Ground-state bootstrap of two coupled Kerr oscillators with two-photon driving

Bosonic modes a and b have, with no cut-off on the number of quanta,
  H = a†²a² − 3a†a − 0.5(a†² + a²) + b†²b² − 3b†b − 0.5(b†² + b²) − 0.25(a†b† + ab).
Bound its lowest eigenvalue E₀ on both sides.

Bounds, including derived ones, are rounded outwards (lower ones down, upper ones up). Widths and growth factors come from the printed numbers, and keep two significant digits.

Means are taken in a ground state, averaged over (a, b) → (−a, −b), (a, b) → (b, a) and complex conjugation, so they are real. The equations of motion are
  [a, H] = 2a†a² − a† − 3a − 0.25b†
  [b, H] = 2b†b² − 0.25a† − b† − 3b
Stationarity, ⟨[O, H]⟩ = 0, gives
  O = a²: 4⟨a†a³⟩ − 4⟨a²⟩ − 2⟨a†a⟩ − 0.5⟨b†a⟩ − 1 = 0
  O = ab: 2⟨a†a²b⟩ + 2⟨b†ab²⟩ − 0.25⟨a†a⟩ − 6⟨ab⟩ − 2⟨b†a⟩ − 0.25⟨b†b⟩ − 0.25 = 0
  O = b²: 4⟨b†b³⟩ − 0.5⟨b†a⟩ − 4⟨b²⟩ − 2⟨b†b⟩ − 1 = 0
No operator lowers the ground energy, so ⟨O†[H, O]⟩ ≥ 0:
  O = a: −2⟨a†²a²⟩ + ⟨a²⟩ + 3⟨a†a⟩ + 0.25⟨ab⟩ ≥ 0
  O = a†: 2⟨a†²a²⟩ − ⟨a²⟩ + ⟨a†a⟩ − 0.25⟨ab⟩ − 3 ≥ 0
  O = a†a: 2⟨a²⟩ + 0.25⟨ab⟩ ≥ 0
  O = a†b: 2⟨a†²b†a²b⟩ − 2⟨a†b†²ab²⟩ + 0.25⟨a†a²b⟩ − ⟨b†a²b⟩ + ⟨a†ab²⟩ + 4⟨a†b†ab⟩ − 0.25⟨b†ab²⟩ − 2⟨b†²b²⟩ + 0.5⟨ab⟩ + ⟨b²⟩ ≥ 0

For a short certificate, H equals −11.7 + v†Gv, where the positive pivots of G's Gaussian elimination show that it is a sum of squares:
  v = (b², ab, a², b†b, a†b, a†a, a†², 1), G = [0.38, −0.041, 0, 0, −0.093, 0, 0, −0.5; −0.041, 0.023, 0.003, 0.093, 0.015, 0.001, 0, −0.248; 0, 0.003, 0.108, −0.008, 0, 0.14, 0, −0.52; 0, 0.093, −0.008, 0.62, 0.041, −0.0255, −0.007, −1.824; −0.093, 0.015, 0, 0.041, 0.028, −0.003, −0.001, 0.003; 0, 0.001, 0.14, −0.0255, −0.003, 0.86, −0.14, −1.994; 0, 0, 0, −0.007, −0.001, −0.14, 0.032, 0.3; −0.5, −0.248, −0.52, −1.824, 0.003, −1.994, 0.3, 11.636], pivots ≈ 0.38, 0.019, 0.11, 0.15, 0.0022, 0.68, 0.0025, 0.10
So E₀ ≥ −11.7.

By themselves, squares O†O with O above degree 2 add nothing, since their leading terms can't cancel. They count in the rows that impose both ⟨O†O⟩ ≥ 0 and ⟨O†[H, O]⟩ ≥ 0. The table has the least and greatest ⟨H⟩ that the constraints allow, for all O up to a degree, from exactly checked semidefinite duals. The width between them is relative to 1.39, the best upper bound's gain over the best coherent state, whose energy is about −9.031.

constraints | free moments | lower | upper | width | seconds
squares only | 15 | −10.73 | none | — | 0.03
both, degree 2 | 21 | −10.68 | −2.97 | 5.5 | 0.06
both, degree 3 | 44 | −10.500 | −8.08 | 1.7 | 0.2
both, degree 4 | 78 | −10.42482 | −8.48 | 1.4 | 1
both, degree 5 | 125 | −10.42470642 | −10.400 | 0.018 | 9

A trial state with 30 oscillator states a mode gives E₀ ≤ −10.42470641. With constraints left out at degree 4, each bound's distance from the opposite end of the best interval, [−10.42470642, −10.42470641], grows by the factor in brackets:

restriction | lower | upper
O above degree 2 only annihilates | −10.56 (×1200) | −4.67 (×3.0)
O above degree 2 has at most one creation operator | −10.478 (×470) | −7.16 (×1.7)
no O above degree 2 mixes modes | −10.450 (×220) | −8.08 (×1.2)
⟨O†[H, O]⟩ ≥ 0 only to degree 3, stationarity kept | −10.42485 (×1.3) | −8.34 (×1.1)
⟨O†O⟩ only to degree 3 | −10.462 (×330) | −8.29 (×1.1)

With ⟨H⟩ at most the trial state's energy, the constraints bound other means, beside uncertified values.

mean of | certified at degree 4 | an optimum with squares only
a†a | [2.38725, 2.38778] | 2.41
a†²a² | [4.2390, 4.2433] | 4.11
a†² + a² | [3.4977, 3.5018] | 3.53
a†b + b†a | [4.1057, 4.1156] | 3.61
a†b† + ab | [4.3244, 4.3329] | 3.84
a†b†ab | [5.7888, 5.7914] | 5.86

The best coherent state, rounded to a = 1.5 and b = 1.5, gives E₀ ≤ −9.000. On the Fock states |1, 3⟩, |2, 2⟩, |2, 4⟩, |3, 3⟩, |4, 2⟩,
  H = [−6, 0, −0.5√2, −0.5√6, 0; 0, −8, −√3, −0.75, −√3; −0.5√2, −√3, −4, 0, 0; −0.5√6, −0.75, 0, −6, 0; 0, −√3, 0, 0, −4],
and the vector (0.18, 1, 0.35, 0.29, 0.32) gives E₀ ≤ −9.3. The ratio ⟨a†²a²⟩/⟨a†a⟩² is in [0.7434, 0.7446], so the number distribution is narrower than Poisson's. The covariance of a†a and b†b is positive, in [0.0873, 0.0925].